Ground-state conditions that use the Hamiltonian: 6 electrons in 5 orbitals of the molecule CC#CN with its C2–C3 bond stretched to 2.40 Å

The molecule C₃H₅N (SMILES CC#CN, with its heavy atoms numbered from the left), with its C2–C3 bond stretched from 1.20 to 2.40 Å. Its heavy atoms lie in the xy plane. We keep 6 electrons in 5 atom-centred combinations of RHF/6-31G orbitals, and freeze the other 24. They are 1 = sp(C2→C3), 2 = sp(C3→C2), 3 = p(C2), 4 = pz(C3), 5 = pz(C2).

H = Σ h_pq E_pq + ½ Σ (pq|rs)(E_pq E_rs − δ_qr E_ps), where E_pq = a_p†a_q + b_p†b_q, and a and b annihilate up and down electrons. Our bounds are for this finite model, defined by these rounded integrals, with h_pq = h_qp, (pq|rs) = (qp|rs) = (rs|pq) and all others zero. All energies are in millihartree.
h11 = −2271, h22 = −2360, h33 = −1990, h44 = −2014, h55 = −1971, h12 = −104, h13 = −55, h23 = −16, h45 = −8
(11|11) = 660, (11|22) = 326, (11|33) = 524, (11|44) = 260, (11|55) = 547, (22|22) = 638, (22|33) = 261, (22|44) = 527, (22|55) = 259, (33|33) = 566, (33|44) = 211, (33|55) = 521, (44|44) = 560, (44|55) = 210, (55|55) = 603
(12|12) = 7, (13|13) = 45, (14|14) = 2, (15|15) = 48, (23|23) = 3, (24|24) = 82, (25|25) = 1, (35|35) = 30, (45|45) = 1
(11|12) = −22, (11|13) = 7, (11|23) = −1, (11|45) = −7, (22|12) = −12, (22|13) = 9, (22|23) = 1, (22|45) = −3, (33|12) = −18, (33|13) = 12, (33|23) = 2, (33|45) = −8, (44|12) = −9, (44|13) = 7, (44|45) = −5, (55|12) = −20, (55|13) = 3, (55|45) = −11
(12|45) = 2, (13|23) = 2, (14|15) = 2, (14|24) = 5, (14|25) = 1, (15|24) = 8, (15|35) = 5, (24|25) = 1, (24|35) = 2, (25|35) = 1

We want to raise a lower bound on the energy E of the lowest singlet by using that it is an eigenstate, and not just any state. The variational 2-RDM (two-electron reduced density matrix) lower bound, or bootstrap, is a semidefinite program. Its unknowns are the one- and two-body moments (expectation values), and it minimizes ⟨H⟩ under conditions that the true state meets. The moments that it finds, the minimizer, need not be those of any state. They can be taken real, and averaged over spin rotations and the changes of orbitals' signs that leave H unchanged. They obey the sum rules ⟨N⟩ = 6, ⟨E_pq N⟩ = 6⟨E_pq⟩ and ⟨S²⟩ = 0, with ⟨b_p†a_q S₊⟩ = 0 since S₊ = Σ a_p†b_p annihilates a singlet. The usual conditions are ⟨O†O⟩ ≥ 0 for every O that removes two electrons (the P condition), adds two (Q) or moves one (G), and each splits into a singlet and a triplet block by the spin of O. We first tried the removal, attachment and spin-flip conditions below on top of P, Q and G, with thresholds just under the exact ones, but together they closed under 1% of the gap. So, to give them more to do, we start with P and Q alone. At each step we try further conditions, going on to larger ones, up to a limit, if none gains much. We shortlist them by their results, and from that list keep the cheapest that gains at least nine tenths as much as the best.

For orbital 1, say, α1 = a1†a1, β1 = b1†b1, α1′ = 1 − α1, n1 = E11, m1 = 2 − n1, q1 = n1 − 1, S1 is its spin, and z1 and s1 project on zero and single occupation. A configuration lists the number of electrons in each orbital. The upper bound comes from a trial state, here the lowest singlet eigenvector, at −7600.060. Its main configurations, with their weights rounded down, are 11220 52.3%, 02220 18.7%, 02211 10.3%, 20220 7.3%, 11211 5.9%, 11022 2.5%. Numbers are computed in floating point unless they are called proved. Proved bounds are rounded outwards. Unproved energies and gains can be off by 1 in their last digit, as we round them so that they add up. Working uses the printed numbers, an expectation value given without working uses the unrounded moments, and a 0 may be a small number rounded.

If O takes the state into sectors whose energies are all at least E + Δ, then ⟨O†[H, O]⟩ ≥ Δ⟨O†O⟩. With O a combination of single annihilators (removal) or creators (attachment), this is a matrix condition on the two-body moments, as in the extended Koopmans theorem. For spin flips, O is a combination of the a_p†b_q, and we add the same inequality for O†, which cancels the three-body terms.

We need proved thresholds Δ. The trial state proves E ≤ −7600.059, and P, Q and G prove these bounds on the neighbouring sectors, all rounded outwards.
Removing an electron gives a doublet, at least −7430.808. So removal energies are at least −7430.808 − (−7600.059) ≥ 169.
Adding an electron gives a doublet, at least −7452.718. So attachment energies are at least −7452.718 − (−7600.059) ≥ 147.
Flipping a spin gives a triplet, at least −7641.281. So spin-flip energies are at least −7641.281 − (−7600.059) ≥ −42.

Step 1. P and Q give −7741.428, which leaves a gap of 141.368. We show a few of the moments, rounded, in units of 10⁻³. We mostly pick ones that differ a lot from the trial state's, or that a test below depends on.
moment | meaning | trial state | minimizer
m4 | holes in pz(C3) | 176 | 939
n5 | electrons in pz(C2) | 250 | 942
q1 | excess electrons in sp(C2→C3) | −211 | 398
s2 | sp(C3→C2) singly occupied | 610 | 703
q2m4 | excess electrons in sp(C3→C2) times holes in pz(C3) | 111 | 924
S4·S5 | spin correlation of pz(C3) and pz(C2) | −128 | −720
E13 | an electron from p(C2) to sp(C2→C3) | 52 | 404
Against the trial state, the minimizer changes the terms of H that move no electrons by −266.85. Among the others, it saves most on moving an electron from p(C2) to sp(C2→C3) (−17.12).

The largest Δ at which each condition holds in the trial state is 282 for removal, 154 for attachment and −20 for spin flips, and in the minimizer 38, 235 and −23. That leaves out the eigenvectors of the right-hand side's matrix with eigenvalues under 0.0001.

At each step we search separately for broken removal, attachment and spin-flip inequalities, and reserve up to two numbered tests for them in this step, and up to one in each later step, even if other kinds of test promise more. To find the other numbered tests, we scan thousands of simple inequalities at the minimizer, and pick a few that it breaks, favouring short ones with a large estimated gain.

(1) This tests the energy of removing an electron from sp(C2→C3), sp(C3→C2) and p(C2), with O = 2 b1 − b2 + b3. We write out the commutator's largest terms, with the moments as plain numbers, and add the others last.
⟨O†[H, O]⟩ = ⟨−1723.5 n5 + 1016 m4 + 1340.5 m3 − 1085.5 E13n5 − 626.25 + 1495.5 E13 + 1349 s1 + …⟩ = −1723.5(0.942) + 1016(0.9393) + 1340.5(0.6898) − 1085.5(0.7146) − 626.25 + 1495.5(0.4038) + 1349(0.4035) + 172 ≈ 173.72
⟨O†O⟩ = ⟨7/2 + 2 q1 + ½ q2 − ½ m3 − 2 E21 + 2 E13 − E23⟩ = 3.9451
With Δ = 169, ⟨O†[H, O]⟩ − Δ⟨O†O⟩ = 173.72 − 169(3.9451) ≈ −493, which is impossible. The trial state gives 343.93. Mixing in 493/836.93 ≈ 59% of the trial state would repair it, so alone it can close at most that much of the gap.

(2) X = m4 − q2, or 3 less the electrons in sp(C3→C2) and pz(C3), takes integer values, so X² ≥ X.
⟨X⟩ = ⟨m4 − q2⟩ = 939 − 289 = 650
⟨X²⟩ = ⟨1 + m4 − s2 + 2 z4 − 2 q2m4⟩ = 1000 + 939 − 703 + 2(1) − 2(924) = −610
⟨½X(X − 1)⟩ = ½(−610) − ½(650) = −630, which is impossible. The trial state gives 201.

Erdahl's T2 condition is ⟨O†O + OO†⟩ ≥ 0 for any sum O of products of a creator followed by two annihilators. The three-body terms cancel. Three sets in braces give the orbitals for each of O's three factors. Doublet or quartet limits O to that spin. We can ask that a few orbitals have a positive reduced density matrix, with only the electron numbers and spins that the other orbitals can complete. Its higher moments are new unknowns, shared with any other condition on those orbitals.
A condition's cost is its number of Lagrange multipliers: one for an equation or inequality, and r(r + 1)/2 for each spin block with r rows, which makes 1000 for P, Q and G. Its least eigenvalue is that of its matrix at the current minimizer, in the moments' units, with a row for each distinct product of operators. Its gain is the rise in the bound when we add it and solve again. A density matrix has a row for each allowed state. Higher moments are chosen to make the least eigenvalue as large as possible, even where kept conditions share them.
To search for good orbitals for a type of condition, we estimate the gains of many choices, solve with up to three of the most promising, and list the best. Other candidates may just take the orbitals of a numbered test. In all we solve with 10 conditions, and list 8.
condition | cost | least eigenvalue | gain
(1) alone | 1 | – | 12.598
density matrix of {2,4} | 15 | −79 | 68.252
removal energies ≥ 169 | 15 | – | 13.730
attachment energies ≥ 147 | 15 | – | 0.000
quartet T2 on {3,5}†{2,5}{4,5} | 21 | −355 | 49.185
spin-flip energies ≥ −42 | 325 | – | 0.000
triplet G | 325 | −123 | 2.058
singlet G | 325 | −837 | 137.092
We keep singlet G, and the gap falls to 4.276.

Step 2. The unit is now 10⁻⁴.
moment | meaning | trial state | minimizer
m4 | holes in pz(C3) | 1764 | 2132
S1·S2 | spin correlation of sp(C2→C3) and sp(C3→C2) | −4552 | −4713
S2·S4 | spin correlation of sp(C3→C2) and pz(C3) | 63 | 129
S4·S5 | spin correlation of pz(C3) and pz(C2) | −1279 | −1700
E13² | a pair from p(C2) to sp(C2→C3) | −794 | −1422

(3) W = 5 S4·S5 − 3 S2·S4 vanishes unless pz(C3) has an unpaired electron. If only orbital 5 has one too, W ≥ −15/4, and if only 2 has, W ≥ −¾. If both have, W is ½ in the quartet and −4 or 3 in the doublets. So W ≥ −4 s4.
⟨4 s4 + 5 S4·S5 − 3 S2·S4⟩ = 4(2087) + 5(−1700) − 3(129) = −539, which is impossible. The trial state gives 294. So alone it can close at most 539/833 ≈ 65% of the gap.

(4) X = α1 + α2 − β2 takes integer values, so X(X − 1) ≥ 0.
⟨½X(X − 1)⟩ = ⟨β2 + α1α2 − α1β2 − α2β2⟩ = 6213 + 212 − 3354 − 3185 = −114, which is impossible. The trial state gives 16.7.

Braces limit O to some orbitals. The stability condition is ⟨[O†, [H, O]]⟩ ≥ 0 for every combination O of the E_pq, which keeps N and S and so can't lower the energy.
We solve with 11 conditions, and list 10.
condition | cost | least eigenvalue | gain
(3) alone | 1 | – | 0.171
(4) alone | 1 | – | 0.364
attachment energies ≥ 147 | 15 | – | 0.000
removal energies ≥ 169 | 15 | – | 0.000
(4) for every choice of orbitals | 20 | – | 0.468
quartet T2 on {1,2,3} | 45 | −205 | 1.404
(3) for every choice of orbitals | 60 | – | 0.315
spin-flip energies ≥ −42 | 325 | – | 0.001
stability condition | 325 | – | 0.000
triplet G | 325 | −247 | 1.377
The last addition has cut the gain of removal energies ≥ 169 from 13.730 to 0.000. We keep quartet T2 on {1,2,3}, and the gap falls to 2.872.

Step 3.
moment | meaning | trial state | minimizer
m3m4 | holes in p(C2) times holes in pz(C3) | 121 | 498
m3n5 | holes in p(C2) times electrons in pz(C2) | 1641 | 1862
S3·S4 | spin correlation of p(C2) and pz(C3) | −2 | −91
E13² | a pair from p(C2) to sp(C2→C3) | −794 | −1401
E51E52 | electrons from sp(C2→C3) to pz(C2) and from sp(C3→C2) to pz(C2) | −186 | −494

(5) This tests the amplitude for moving an electron from sp(C2→C3) to sp(C3→C2) with the T2 operators u = b5†a1a2, v = b1†a1a5, w = b2†a1a5 and x = b1†a2a4, writing (u,v) for ⟨u†v + vu†⟩.
(u,u) = ⟨α1α2β5′ + α1′α2′β5⟩ = ⟨β5 + α1α2 − α1β5 − α2β5⟩ = 1392 + 188 − 483 − 1102 = −5, which is already impossible
(v,v) = ⟨α1β1′α5 + α1′β1α5′⟩ = ⟨β1 − α1β1 + α1α5 − β1α5⟩ = 3980 − 918 + 484 − 483 = 3063
(w,w) = ⟨α1β2′α5 + α1′β2α5′⟩ = ⟨β2 − α1β2 + α1α5 − β2α5⟩ = 6207 − 3204 + 484 − 1102 = 2385
(x,x) = ⟨β1′α2α4 + β1α2′α4′⟩ = ⟨α2 − β1α2 + β1α4′ − α2α4′⟩ = 6207 − 3204 + 274 − 799 = 2478
(u,v) = ⟨−a5†b5†b1a2⟩ = 247
(u,w) = ⟨−a5†b5†b2a2⟩ = −45
(u,x) = ⟨a4†b5†b1a1⟩ = −123
(v,w) = ⟨b2†b1 − b2†b1α1 − b2†b1α5⟩ = 4369 − 1491 − 460 = 2418
(v,x) = ⟨a1†a5†a4a2⟩ = 845
(w,x) = 0
For O = 4u − 2v + 2w + x, (O,O) = 16(−5) + 4(3063) + 4(2385) + 2478 − 16(247) + 16(−45) + 8(−123) − 8(2418) − 4(845) + 4(0) = −4190, which is impossible. The trial state gives 1255. So alone it can close at most 4190/5445 ≈ 77% of the gap.

(6) X = α5 + β5 − β3′ takes integer values, so X(X − 1) ≥ 0.
⟨½X(X − 1)⟩ = ⟨β3′ − β3′α5 − β3′β5 + α5β5⟩ = 547 − 468 − 463 + 325 = −59, which is impossible. The trial state gives 35.

T1 is like T2, but for products of three annihilators.
We solve with 32 conditions, and list 12. From a long list like this one we also drop some at random, but never the best of all.
condition | cost | least eigenvalue | gain
(5) alone | 1 | – | 0.279
(5) with any coefficients | 10 | −172 | 0.291
attachment energies ≥ 147 | 15 | – | 0.000
removal energies ≥ 169 | 15 | – | 0.000
density matrix of {3,5} | 15 | −15 | 0.080
(6) for every choice of orbitals | 20 | – | 0.080
quartet T2 on {2,3,4}†{3,5}{4,5} | 45 | −73 | 0.293
density matrix of {1,2,5} | 91 | −21 | 0.450
T1 on {1,2,3,5} | 220 | −198 | 0.507
triplet G | 325 | −89 | 0.190
spin-flip energies ≥ −42 | 325 | – | 0.000
quartet T2 on {1,2,3,4,5}†{1,3,5}{2,3,5} | 465 | −190 | 0.836
We keep quartet T2 on {1,2,3,4,5}†{1,3,5}{2,3,5}, and the gap falls to 2.036.

Step 4.
moment | meaning | trial state | minimizer
m4 | holes in pz(C3) | 1764 | 1991
m3m4 | holes in p(C2) times holes in pz(C3) | 121 | 322
S4·S5 | spin correlation of pz(C3) and pz(C2) | −1279 | −1420
E54 | an electron from pz(C3) to pz(C2) | 4876 | 5051
E13² | a pair from p(C2) to sp(C2→C3) | −794 | −1143
Against the trial state, the minimizer changes the terms of H that move no electrons by −2.73. Among the others, it saves most on moving a pair from p(C2) to sp(C2→C3) (−1.57), then an electron from pz(C3) to pz(C2) (−1.36).

(7) This tests the amplitude for moving a pair from p(C2) to pz(C2) with the T2 operators u = b3†a4a5, v = b4†a3a5, w = b5†a3a4 and x = b1†a1a3.
(u,u) = ⟨β3′α4α5 + β3α4′α5′⟩ = ⟨α4′ − β3′α4′ + β3′α5 − α4′α5⟩ = 365
(v,v) = ⟨α3β4′α5 + α3′β4α5′⟩ = ⟨α3′ − α3′β4′ − α3′α5 + β4′α5⟩ = 34
(w,w) = ⟨α3α4β5′ + α3′α4′β5⟩ = ⟨1 − α3′ − α4′ − β5 + α3′α4′ + α3′β5 + α4′β5⟩ = 7699
(x,x) = ⟨α1β1′α3 + α1′β1α3′⟩ = ⟨α1 − α1β1 − α1α3′ + β1α3′⟩ = 3025
(u,v) = ⟨−a4†b4†b3a3⟩ = 19
(u,w) = ⟨a5†b5†b3a3⟩ = −1672
(u,x) = 0
(v,w) = ⟨−a5†b5†b4a4⟩ = −220
(v,x) = ⟨a5†b1†b4a1⟩ = −126
(w,x) = ⟨a1†b5†b1a4⟩ = −126
For O = 17u + 12v + 4w + x, (O,O) = 289(365) + 144(34) + 16(7699) + 3025 + 408(19) + 136(−1672) + 34(0) + 96(−220) + 24(−126) + 8(−126) = −8202, which is impossible. The trial state gives 3641.

T2′ extends T2 by letting each of its two squares add its own single annihilators, on any of the same orbitals, to O.
We solve with 19 conditions, and list 12.
condition | cost | least eigenvalue | gain
(7) with any coefficients | 10 | −19 | 0.044
attachment energies ≥ 147 | 15 | – | 0.000
removal energies ≥ 169 | 15 | – | 0.000
T1 on {1,2,3,5} | 220 | −18 | 0.047
quartet T2 on {1,2,3,5}†{1,4,5}{2,4,5} | 300 | −42 | 0.315
spin-flip energies ≥ −42 | 325 | – | 0.000
triplet G | 325 | −12 | 0.040
T2′ on {1,2,4} | 606 | −3.4 | 0.162
all of T1 | 875 | −40 | 0.465
T2′ on {2,4,5}†{2,5}{1,2,4,5} | 1110 | −18 | 0.360
quartet T2 | 1275 | −53 | 0.794
T2 on {1,2,3,4}†{4,5}{1,2,3,5} | 2236 | −44 | 0.414
We keep quartet T2, and the gap falls to 1.242.

Step 5.
moment | meaning | trial state | minimizer
m4 | holes in pz(C3) | 1764 | 1921
S1·S4 | spin correlation of sp(C2→C3) and pz(C3) | −71 | −109
S4·S5 | spin correlation of pz(C3) and pz(C2) | −1279 | −1374
E54 | an electron from pz(C3) to pz(C2) | 4876 | 4984
E13² | a pair from p(C2) to sp(C2→C3) | −794 | −933

We solve with 9 conditions, and list 7.
condition | cost | least eigenvalue | gain
removal energies ≥ 169 | 15 | – | 0.000
attachment energies ≥ 147 | 15 | – | 0.000
triplet G | 325 | −5.3 | 0.011
spin-flip energies ≥ −42 | 325 | – | 0.000
density matrix of {1,2,3,5} | 475 | −2.0 | 0.865
all of T1 | 875 | −17 | 0.082
T2 on {1,2,4,5}†{1,2,3,4,5}{1,2,3,4,5} | 5870 | −13 | 0.156
We keep the density matrix of {1,2,3,5}, and the gap falls to 0.377.

How much does the threshold matter? The least removal energy, from the sectors' lowest eigenvalues, is 192.3. We impose the removal condition with several thresholds, valid or not.
Δ | bound at the start | with our other additions
69 | −7739.379 | −7600.437
169 | −7727.698 | −7600.437
287 | −7678.543 | −7600.318
302 | −7665.556 | −7595.527
382 | over 100 above the trial state | over 100 above the trial state
From Δ = 302 on, a result lies above the trial state's −7600.060. So a threshold that is only guessed can give a false bound.

Our five additions cost 2585. Leaving out each addition in turn would lose 1.296, 0.000, 0.000, 0.183 and 0.865. So quartet T2 on {1,2,3,4,5}†{1,3,5}{2,3,5}, for one, could now be dropped. For comparison, P, Q and G leave 2.899 alone, or 0.116 with all of T2′.

For the conditions that we kept, the Lagrange multipliers write H as a constant plus terms with nonnegative expectation values (a sum-of-squares certificate, too long to print). Rounding them and the trial state, checking in exact arithmetic and rounding the result outwards proves −7600.437 ≤ E ≤ −7600.059.
Evaluating the certificate in the trial state shows where the remaining gap is, rounded so as to add up: 0.044 in P, 0.020 in Q, 0.198 in singlet G, 0.085 in quartet T2 and 0.030 in the density matrix of {1,2,3,5}. The other conditions have under 0.001 each.